A local energy with a node for a Morse-like well

(a) A particle on the line has H = −d²/dx² + V with V = 9e^(−4x) − 9e^(−2x) − 6e^(−x) (ħ²/2m = 1). E₀ < E₁ < … are its levels. Bound the excited level E₁.
(b) As in (a), with V = 9e^(−4x) − 9e^(−2x) − 10e^(−x).
(c) As in (a), with V = 9e^(−4x) − 9e^(−2x) − 16e^(−x).

Bounds are rounded outwards (lower ones down, upper ones up). Gaps and percentages come from the rounded numbers as printed.

(a) Put y = e^(−x) > 0, so that y′ = −y and V = 9y⁴ − 9y² − 6y.

Let ξ = P exp(−∫W dx) have one node. States that vanish at ξ's node form a subspace of codimension one, on which Barta's argument works on each side, so E₁ ≥ inf U with U = Hξ/ξ = V + W′ − W² + (2WP′ − P″)/P. W is chosen to cancel the pole, and primes mean d/dx.

Take P = y − 5/12 and W = −72y²/25. Then
  2WP′ − P″ = 144y³/25 − y = (144y²/25 + 12y/5)(y − 5/12)
  V + W′ − W² = 441y⁴/625 − 81y²/25 − 6y
  U = 441y⁴/625 + 63y²/25 − 18y/5
  U + 4/3 = 441y⁴/625 + 63y²/25 − 18y/5 + 4/3 = (243/100)(y − 20/27)² + 441y⁴/625 + 9y²/100 ≥ 0
so E₁ ≥ −4/3 > −1.34.

Take P = y − 1/2 and W = 1/4 − 3y². Then
  2WP′ − P″ = 6y³ − 3y/2 = (6y² + 3y)(y − 1/2)
  V + W′ − W² = −3y²/2 − 6y − 1/16
  U = 9y²/2 − 3y − 1/16
  U + 9/16 = 9y²/2 − 3y + 1/2 = (9/2)(y − 1/3)² ≥ 0
so E₁ ≥ −9/16 > −0.57.

Upper bound. The eigenvalues of H on any two-dimensional subspace, its Ritz values, lie above E₀ and E₁ in turn. Take φ = √y·e^(−7y/2) and the orthogonal χ = (y − 1/7)φ. Matrix elements are taken as (g, Hh) = ∫(g′h′ + Vgh). Averaging over the normalized φ², ⟨yⁿ⁺¹⟩/⟨yⁿ⟩ = (n + 1)/7, so ⟨y⟩ = 1/7, ⟨y²⟩ = 2/49, ⟨y³⟩ = 6/343, ⟨y⁴⟩ = 24/2401, ⟨y⁵⟩ = 120/16807 and ⟨y⁶⟩ = 720/117649. Then
  (φ, Hφ) = ⟨9y⁴ + 13y²/4 − 19y/2 + 1/4⟩ = 216/2401 + 13/98 − 19/14 + 1/4 = −8495/9604
  (φ, Hχ) = ⟨9y⁵ − 9y⁴/7 + 13y³/4 − 377y²/28 + 59y/28 − 1/28⟩ = 1080/16807 − 216/16807 + 39/686 − 377/686 + 59/196 − 1/28 = −2958/16807
  (χ, Hχ) = ⟨9y⁶ − 18y⁵/7 + 673y⁴/196 − 122y³/7 + 591y²/98 − 20y/49 + 1/196⟩ = 6480/117649 − 2160/117649 + 4038/117649 − 732/2401 + 591/2401 − 20/343 + 1/196 = −2749/67228
  ‖χ‖² = ⟨y² − 2y/7 + 1/49⟩ = 2/49 − 2/49 + 1/49 = 1/49
The Ritz values solve (E + 8495/9604)(E + 2749/1372) = 8749764/5764801, so E₀ ≤ −13869/9604 − √((2687/4802)² + 8749764/5764801) < −2.79 and E₁ ≤ −13869/9604 + √((2687/4802)² + 8749764/5764801) < −0.09.

So −0.57 ≤ E₁ ≤ −0.09, a gap of 16% of the spacing E₁ − E₀ (3.07). Numerically (uncertified) E₁ ≈ −0.159. On the same scale the lower bounds −1.34 and −0.57 miss it by 38% and 13%, and the upper by 2.2%.

(b) Put y = e^(−x) > 0, so that y′ = −y and V = 9y⁴ − 9y² − 10y.

Take P = y − 1/2 and W = −2y². Then
  2WP′ − P″ = 4y³ − y = (4y² + 2y)(y − 1/2)
  V + W′ − W² = 5y⁴ − 5y² − 10y
  U = 5y⁴ − y² − 8y
  U + 5 = 5y⁴ − y² − 8y + 5 = 5(y² − 3/5)² + 5(y − 4/5)² ≥ 0
so E₁ ≥ −5.

Take P = y − 2/3 and W = 5/6 − 3y². Then
  2WP′ − P″ = 6y³ − 8y/3 = (6y² + 4y)(y − 2/3)
  V + W′ − W² = 2y² − 10y − 25/36
  U = 8y² − 6y − 25/36
  U + 11/6 = 8y² − 6y + 41/36 = 8(y − 3/8)² + 1/72 ≥ 0
so E₁ ≥ −11/6 > −1.84.

Upper bound. Take φ = y^(3/2) e^(−9y/2) and the orthogonal χ = (y − 1/3)φ. Averaging over the normalized φ², ⟨yⁿ⁺¹⟩/⟨yⁿ⟩ = (n + 3)/9, so ⟨y⟩ = 1/3, ⟨y²⟩ = 4/27, ⟨y³⟩ = 20/243, ⟨y⁴⟩ = 40/729, ⟨y⁵⟩ = 280/6561 and ⟨y⁶⟩ = 2240/59049. Then
  (φ, Hφ) = ⟨9y⁴ + 45y²/4 − 47y/2 + 9/4⟩ = 40/81 + 5/3 − 47/6 + 9/4 = −1109/324
  (φ, Hχ) = ⟨9y⁵ − 3y⁴ + 45y³/4 − 127y²/4 + 139y/12 − 3/4⟩ = 280/729 − 40/243 + 25/27 − 127/27 + 139/36 − 3/4 = −326/729
  (χ, Hχ) = ⟨9y⁶ − 6y⁵ + 49y⁴/4 − 40y³ + 157y²/6 − 46y/9 + 1/4⟩ = 2240/6561 − 560/2187 + 490/729 − 800/243 + 314/81 − 46/27 + 1/4 = −2935/26244
  ‖χ‖² = ⟨y² − 2y/3 + 1/9⟩ = 4/27 − 2/9 + 1/9 = 1/27
The Ritz values solve (E + 1109/324)(E + 2935/972) = 106276/19683, so E₀ ≤ −3131/972 − √((49/243)² + 106276/19683) < −5.55 and E₁ ≤ −3131/972 + √((49/243)² + 106276/19683) < −0.88.

So −1.84 ≤ E₁ ≤ −0.88, a gap of 20% of the spacing E₁ − E₀ (4.83). Numerically (uncertified) E₁ ≈ −1.018. On the same scale the lower bounds −5.00 and −1.84 miss it by 82% and 17%, and the upper by 2.9%.

(c) Put y = e^(−x) > 0, so that y′ = −y and V = 9y⁴ − 9y² − 16y.

Take P = y − 1/2 and W = −2y². Then
  2WP′ − P″ = 4y³ − y = (4y² + 2y)(y − 1/2)
  V + W′ − W² = 5y⁴ − 5y² − 16y
  U = 5y⁴ − y² − 14y
  U + 31/3 = 5y⁴ − y² − 14y + 31/3 = (y − 1)²(5y² + 10y + 2) + 12(y − 5/6)² ≥ 0
so E₁ ≥ −31/3 > −10.34.

Take P = y − 3/4 and W = 19/16 − 3y². Then
  2WP′ − P″ = 6y³ − 27y/8 = (6y² + 9y/2)(y − 3/4)
  V + W′ − W² = 33y²/8 − 16y − 361/256
  U = 81y²/8 − 23y/2 − 361/256
  U + 19/4 = 81y²/8 − 23y/2 + 855/256 = (81/8)(y − 46/81)² + 1543/20736 ≥ 0
so E₁ ≥ −19/4 = −4.75.

Upper bound. Take φ = y^(5/2) e^(−5y) and the orthogonal χ = (y − 1/2)φ. Averaging over the normalized φ², ⟨yⁿ⁺¹⟩/⟨yⁿ⟩ = (n + 5)/10, so ⟨y⟩ = 1/2, ⟨y²⟩ = 3/10, ⟨y³⟩ = 21/100, ⟨y⁴⟩ = 21/125, ⟨y⁵⟩ = 189/1250 and ⟨y⁶⟩ = 189/1250. Then
  (φ, Hφ) = ⟨9y⁴ + 16y² − 41y + 25/4⟩ = 189/125 + 24/5 − 41/2 + 25/4 = −3969/500
  (φ, Hχ) = ⟨9y⁵ − 9y⁴/2 + 16y³ − 54y² + 117y/4 − 25/8⟩ = 1701/1250 − 189/250 + 84/25 − 81/5 + 117/8 − 25/8 = −919/1250
  (χ, Hχ) = ⟨9y⁶ − 9y⁵ + 73y⁴/4 − 67y³ + 249y²/4 − 19y + 25/16⟩ = 1701/1250 − 1701/1250 + 1533/500 − 1407/100 + 747/40 − 19/2 + 25/16 = −533/2000
  ‖χ‖² = ⟨y² − y + 1/4⟩ = 3/10 − 1/2 + 1/4 = 1/20
The Ritz values solve (E + 3969/500)(E + 533/100) = 844561/78125, so E₀ ≤ −3317/500 − √((163/125)² + 844561/78125) < −10.17 and E₁ ≤ −3317/500 + √((163/125)² + 844561/78125) < −3.09.

So −4.75 ≤ E₁ ≤ −3.09, a gap of 23% of the spacing E₁ − E₀ (7.11). Numerically (uncertified) E₁ ≈ −3.263. On the same scale the lower bounds −10.34 and −4.75 miss it by 100% and 21%, and the upper by 2.4%.